Closed-form bounds for a C₁₈H₁₂ hydrocarbon with four hexagons in the Hubbard model

The molecule is C₁₈H₁₂, with the SMILES C=C1C=C2C=CC=C3C(=C)C=C4C=CC=C1C4=C23. Its 18 carbons, numbered in that order, have one π orbital each, and the 21 bonds are 1–2–…–10, 11–12–…–18, 2–16, 4–18, 8–18, 9–11 and 12–17. The Hamiltonian is H = −t Σ hᵢⱼ + U Σ nᵢ↑nᵢ↓, where hᵢⱼ = Σσ (c†ᵢσ cⱼσ + h.c.) hops along a bond. Here t = 1 and U = 3, so energies are in units of t.

We bracket E₀, the lowest energy of this finite lattice model with 18 π electrons, from the bond graph and its spectrum. Working figures are rounded, while bounds come from interval arithmetic.

Bounds are rounded outwards (lower ones down, upper ones up), and working figures to the nearest. Gaps and percentages come from the printed bounds, and a percentage after “at least” is rounded down.

The graph is bipartite, with the nine atoms 1, 3, 5, 7, 9, 12, 14, 16 and 18 on one sublattice and nine on the other, so by Lieb's theorem the ground state has spin 0. Its adjacency matrix A has no zero eigenvalues, and the eigenvalues are ±x, where y = x² solves y⁹ − 21y⁸ + 178y⁷ − 794y⁶ + 2033y⁵ − 3051y⁴ + 2608y³ − 1151y² + 199y − 1 = 0. So x = 2.56856, 2.03437, 1.94049, 1.44637, 1.30891, 1.17387, 0.93583, 0.65898 and 0.07196. Dropping the repulsion gives E₀ ≥ −2Σx ≥ −24.279.

At half filling the repulsion equals 1.5Σ(nᵢ − 1)². Give each atom all of its repulsion and half of each hop. Its d neighbours act as one orbital with hopping √d/2, so that star's lowest energy is 0.75 − √(0.5625 + d). With two of degree 1, eight of degree 2 and eight of degree 3, E₀ ≥ −2×0.5000 − 8×0.8508 − 8×1.1375 = −16.9064.

Langer and Mattis's bound splits H − 13.5 by spin, into two copies of Tσ + 0.75Σsᵢ(nᵢσ − ½), where Tσ is one spin's hopping and sᵢ = 2nᵢ,−σ − 1 = ±1 is conserved. With s the diagonal matrix of those signs, each is at least −½tr√(A² + 0.5625 − 0.75(As + sA)). Changing sign on one sublattice reverses only the last term, so by concavity it can be dropped:
E₀ ≥ 13.5 − tr√(A² + 0.5625) ≈ 13.5 − 2(2.6758 + 2.1682 + 2.0804 + 1.6293 + 1.5086 + 1.3930 + 1.1993 + 0.9984 + 0.7534) = −15.3128, and the certified bound is E₀ ≥ −15.313.

For upper bounds, let the two spins fill the negative levels of −A with opposite staggered potentials ±Δ. At Δ = 0.9, with ω = √(x² + Δ²), each eigenvalue ±x contributes −x²/ω to the hopping energy and Δ/ω to the total staggered moment.

x | eigenvalues | ω | x²/ω | Δ/ω
2.56856 | 2 | 2.7217 | 2.4240 | 0.3307
2.03437 | 2 | 2.2246 | 1.8604 | 0.4046
1.94049 | 2 | 2.1390 | 1.7604 | 0.4208
1.44637 | 2 | 1.7035 | 1.2281 | 0.5283
1.30891 | 2 | 1.5885 | 1.0785 | 0.5666
1.17387 | 2 | 1.4792 | 0.9316 | 0.6084
0.93583 | 2 | 1.2984 | 0.6745 | 0.6932
0.65898 | 2 | 1.1155 | 0.3893 | 0.8068
0.07196 | 2 | 0.9029 | 0.0057 | 0.9968

The hopping energy is −20.7050, and the moment per atom is m = 0.59513. Each atom's double occupancy is (1 − mᵢ²)/4, and uneven moments only lower the total, so this spin-density wave's repulsion is at most 13.5(1 − m²) ≈ 8.7186, and E₀ ≤ −11.986. A self-consistent unrestricted determinant reaches −12.104, with |n↑ − n↓| = 0.81 (1, 10), 0.64 (3, 11), 0.60 (5, 13), 0.59 (7, 15), 0.57 (6, 14), 0.49 (2, 9), 0.48 (8, 16), 0.47 (17, 18) and 0.46 (4, 12) on the atoms in brackets.

The free determinant Φ can also be mixed with Σ(nᵢ↑ − ½)(nᵢ↓ − ½)Φ. Φ's bond orders pᵢⱼ = (sign A)ᵢⱼ are 0.717 (1–2), 0.535 (2–3), 0.400 (2–16), 0.613 (3–4), 0.535 (4–5), 0.482 (4–18), 0.717 (5–6), 0.617 (6–7), 0.648 (7–8), 0.532 (8–18) and 0.551 (17–18) up to symmetry. Before rounding, they have Σp⁴ = 2.8687 over all pairs and Σp³ = 4.3783 over bonds. By Wick's theorem the new state has norm² v = (18 + 2×2.8687)/16 = 1.4836, and lies (24.2787 + 2×4.3783)/(4v) = 5.5667 above Φ. This two-state mixture has about −10.7787 + 2.78335 − √(2.78335² + 9v), and gives E₀ ≤ −12.588.

A product of singlets puts the six-electron ground state on the hexagons {4, 5, 6, 7, 8, 18} and {12, 13, 14, 15, 16, 17} (at most −4.4333 each) and the two-electron one on 2–3 and 9–11 (1.5 − √6.25 = −1.0000 each), and leaves one electron on each of atoms 1 and 10. The other seven bonds average to zero, so E₀ ≤ −10.866.

With the two-state mixture, −15.313 ≤ E₀ ≤ −12.588, a gap of 22% of that state's binding energy from separate atoms. A matrix-product state of bond dimension 200 reaches −13.729, so at least 41% of that gap is on the upper side. The ground state is also a trial state at any other U′, with energy E₀ + (U′ − 3)D, where D = Σ⟨nᵢ↑nᵢ↓⟩. Langer and Mattis's bound is −20.543 at U′ = 1 and −10.143 at U′ = 6.5, so (−10.143 + 13.729)/3.5 ≤ D ≤ (−13.729 + 20.543)/2. The mean double occupancy D/18 therefore lies between 0.056 and 0.190.